The saturation field of a Heisenberg magnet on the infinite square lattice of linked tetrahedra

Site i has spin sᵢ and spin vector Sᵢ (ħ = 1), for which its name also stands. Letters name the sites of a cell, subscripts give the cell's coordinates, and H is the sum of h over all translations. When −BΣᵢ Sᵢᶻ is added, the fully polarized state is a ground state exactly when B ≥ B*. Enclose B* for
  (a) h = 4a₀₀·b₀₀ + 4b₀₀·c₀₀ + 4c₀₀·d₀₀ + 4a₀₀·d₀₀ + 3a₀₀·c₀₀ + 3b₀₀·d₀₀ + 2a₁₀·c₀₀ + 2b₀₁·d₀₀, with all spins 1
  (b) h = a₀₀·b₀₀ + b₀₀·c₀₀ + c₀₀·d₀₀ + a₀₀·d₀₀ + a₀₀·c₀₀ + b₀₀·d₀₀ + 3a₁₀·c₀₀ + 3b₀₁·d₀₀, with all spins 1/2
  (c) h = a₀₀·b₀₀ + b₀₀·c₀₀ + c₀₀·d₀₀ + a₀₀·d₀₀ + a₀₀·c₀₀ + b₀₀·d₀₀ + 2a₁₀·c₀₀ + 2b₀₁·d₀₀, with all spins 1/2
  (d) h = 3a₀₀·b₀₀ + 3b₀₀·c₀₀ + 3c₀₀·d₀₀ + 3a₀₀·d₀₀ + a₀₀·c₀₀ + b₀₀·d₀₀ + a₁₀·c₀₀ + b₀₁·d₀₀, with all spins 3/2

(a) Put nᵢ = sᵢ − Sᵢᶻ ≥ 0 and let J be the couplings. Counted from the polarized state, the energy is Σ Jnᵢnⱼ + Σ (B − Σⱼ Jsⱼ)nᵢ plus the transverse exchange. With |A|² = A†A, that exchange is the cross part of W/2, where
  W = |a₀₀⁺ + b₀₀⁺|² + |b₀₀⁺ + c₀₀⁺|² + |c₀₀⁺ + d₀₀⁺|² + |a₀₀⁺ + d₀₀⁺|² + 2|c₀₀⁺ + a₁₀⁺|² + 2|d₀₀⁺ + b₀₁⁺|² + 3|a₀₀⁺ + b₀₀⁺ + c₀₀⁺ + d₀₀⁺|² + translates.
The rest of W is Σ κᵢSᵢ⁻Sᵢ⁺, and Sᵢ⁻Sᵢ⁺ = nᵢ(2sᵢ + 1 − nᵢ) ≤ 2sᵢnᵢ. Both W and Σ Jnᵢnⱼ are nonnegative and can be dropped. So no number of flips lowers the energy once B ≥ Σⱼ Jsⱼ + κᵢsᵢ at every site:
site | Σⱼ Jsⱼ | κᵢ | field
a | 13 | 1 + 1 + 2 + 3 = 7 | 20
b | 13 | 1 + 1 + 2 + 3 = 7 | 20
c | 13 | 1 + 1 + 2 + 3 = 7 | 20
d | 13 | 1 + 1 + 2 + 3 = 7 | 20
So B* ≤ 20.

One magnon, made by Σ uᵢSᵢ⁻, lowers the energy if B < Σ Jsᵢsⱼ(uᵢ − uⱼ)²/Σ sᵢuᵢ². With u = (1, −1, 1, −1), changing sign from cell to cell along x and y,
  B* ≥ [20·2²]/[4·1²] = 20. The bounds meet, so B* = 20.

(b) Now
  W = 3|c₀₀⁺ + a₁₀⁺|² + 3|d₀₀⁺ + b₀₁⁺|² + |a₀₀⁺ + b₀₀⁺ + c₀₀⁺ + d₀₀⁺|² + translates.
It is enough that B reach these fields:
site | Σⱼ Jsⱼ | κᵢ | field
a | 3 | 3 + 1 = 4 | 5
b | 3 | 3 + 1 = 4 | 5
c | 3 | 3 + 1 = 4 | 5
d | 3 | 3 + 1 = 4 | 5
So B* ≤ 5.

With u = (1, 0, −1, 0) in every cell,
  B* ≥ [1² + 2²]/[1²] = 5. The bounds meet, so B* = 5.

(c) Now
  W = 2|c₀₀⁺ + a₁₀⁺|² + 2|d₀₀⁺ + b₀₁⁺|² + |a₀₀⁺ + b₀₀⁺ + c₀₀⁺ + d₀₀⁺|² + translates.
It is enough that B reach these fields:
site | Σⱼ Jsⱼ | κᵢ | field
a | 5/2 | 2 + 1 = 3 | 4
b | 5/2 | 2 + 1 = 3 | 4
c | 5/2 | 2 + 1 = 3 | 4
d | 5/2 | 2 + 1 = 3 | 4
So B* ≤ 4.

With u = (1, 0, −1, 0) in every cell,
  B* ≥ [1² + (3/4)·2²]/[1²] = 4. The bounds meet, so B* = 4.

(d) Now
  W = 2|a₀₀⁺ + b₀₀⁺|² + 2|b₀₀⁺ + c₀₀⁺|² + 2|c₀₀⁺ + d₀₀⁺|² + 2|a₀₀⁺ + d₀₀⁺|² + |c₀₀⁺ + a₁₀⁺|² + |d₀₀⁺ + b₀₁⁺|² + |a₀₀⁺ + b₀₀⁺ + c₀₀⁺ + d₀₀⁺|² + translates.
It is enough that B reach these fields:
site | Σⱼ Jsⱼ | κᵢ | field
a | 12 | 2 + 2 + 1 + 1 = 6 | 21
b | 12 | 2 + 2 + 1 + 1 = 6 | 21
c | 12 | 2 + 2 + 1 + 1 = 6 | 21
d | 12 | 2 + 2 + 1 + 1 = 6 | 21
So B* ≤ 21.

With u = (1, −1, 1, −1), changing sign from cell to cell along x and y,
  B* ≥ [(63/2)·2²]/[6·1²] = 21. The bounds meet, so B* = 21.